Closed-walk bounds for the Γ-matrix Kitaev model on a five-coordinated tetragonal net, K = (3, 1, 3)

Spins 3/2, each with five anticommuting Hermitian matrices Γ that square to 1, sit on an infinite five-coordinated tetragonal net. Its 3D cell has four sites (A1 to A4), and A4(1,0,0) is A4 shifted by (1,0,0) cells. Each cell's ten bonds form three symmetry classes:
class 1, K₁ = 3: A1–A2, A1–A3, A2–A4, A3–A4 (making squares)
class 2, K₂ = 1: A1–A4(1,0,0), A1–A4(0,0,−1), A2–A3(0,−1,0), A2–A3(−1,−1,−1) (making chains)
class 3, K₃ = 3: A1–A4(1,1,0), A2–A3(0,−1,−1) (making dimers)
A site uses a different Γ for each of its bonds in H = Σ K ΓᵢΓⱼ. Bound the ground-state energy per site, e, without assuming a flux sector.

Bounds are rounded outwards (lower ones down, upper ones up), and any percentage after “over” down. Gaps come from the printed bounds.

Kitaev's mapping turns H into free Majorana fermions with conserved bond signs uᵢⱼ = −uⱼᵢ = ±1. For the best signs, e = −⟨|ε|⟩/2, averaged over the eigenvalues ε of Mᵢⱼ = iKuᵢⱼ. Row sums show |ε| ≤ 11. The moments μₙ = ⟨εⁿ⟩ count closed walks, and odd loops cancel against their reverses. Let w₁, w₂, w₃, w₄ be the mean product of iu around these loops, from −1 (π flux) to 1:
w₁: A1–A2–A4–A3, one square a cell
w₂: A1–A4(0,0,−1)–A3(0,0,−1)–A2(0,1,0)–A1(0,1,0)–A4(1,1,0), four hexagons a cell
w₃: A1–A2–A3(0,−1,0)–A2(1,0,1)–A1(1,0,1)–A4(1,0,0), four hexagons a cell
w₄: A2–A3(0,−1,0)–A2(1,0,1)–A3(1,−1,0)–A2(1,0,0)–A3(0,−1,−1), two hexagons a cell
With ΣK² = 29 at A1,
  μ₂ = 29
  μ₄ = 1437 + 162w₁
  μ₆ = 83693 + 19440w₁ + 972w₂ + 108w₃ + 54w₄
  μ₈ = 5303167 + 1835136w₁ + 176256w₂ + 21888w₃ + 10944w₄ + 166860v
where −1 ≤ v ≤ 1 averages the 83 further loops a cell that 8 steps can trace.

Cauchy–Schwarz gives e ≥ −√μ₂/2 ≥ −2.6926. An even polynomial that touches t = |ε| from above at 4 and 7 uses more:
  116816 + 13605t² − 158t⁴ + t⁶ − 74536t = (t − 4)²(t − 7)²(149 + 22t + t²) ≥ 0.
Averaging gives 74536⟨|ε|⟩ ≤ 368008 − 6156w₁ + 972w₂ + 108w₃ + 54w₄, which is at most 375298, at w₁ = −1, w₂ = 1, w₃ = 1 and w₄ = 1. So e ≥ −2437/968 > −2.5176.

For a trial sector, take u = 1 along each bond as listed, but −1 on A3–A4, A1–A4(1,1,0) and A2–A3(0,−1,−1), repeated in every cell. Then w₁ = −1, w₂ = 1, w₃ = 1 and w₄ = 1, and this sector has μ₄ = 1275 and μ₆ = 65387. Hölder's inequality gives e ≤ −√(μ₂³/μ₄)/2 ≤ −2.1868, and polynomials under |ε| of degree 8 and 32 give −2.3788 and −2.4835. An uncertified band sum is −2.4851.

Any even polynomial above |ε| on [0, 11] bounds e from below once every loop is given its worst flux. A linear program picks one of each degree, and Sturm's theorem checks it. The last two columns describe the uncertified optimum, and like the gap they use the loop relations.
degree | loop types | e ≥ | with loop relations | relative gap to −2.4835 | touches at t | w₁, w₂, w₃, w₄
2 | 0 | −2.6926 | −2.6926 | 8.4% | 5.4 | –
4 | 1 | −2.6120 | −2.6120 | 5.2% | 4.9, 11.0 | −1
6 | 4 | −2.5120 | −2.5120 | 1.1% | 3.4, 7.3 | −1, 1, 1, 1
8 | 20 | −2.5105 | −2.5037 | 0.81% | 3.2, 7.2, 11.0 | −1, 1, 1, 1
10 | 109 | −2.5078 | −2.4932 | 0.39% | 2.9, 6.4, 8.1 | −1, 1, 1, 1
The 1716 loop relations at degree 10 are among the linear inequalities that follow when two loops' signs fix that of a third.

The best lower bound is the table's entry for degree 10 with loop relations, from a separate polynomial that isn't printed. So −2.4932 ≤ e ≤ −2.4835. At degree 10 with the loop relations, w₁ ≥ −0.85 would force e ≥ −2.4830, so over 92% of those squares have π flux; and w₂ ≤ −0.5 would force e ≥ −2.4834, so over 25% of those hexagons have zero flux. The 0.0097 between the bounds is too wide for this energy argument to fix the sign of w₂ or w₃. Only w₁, w₂ and w₃ were tested in this way.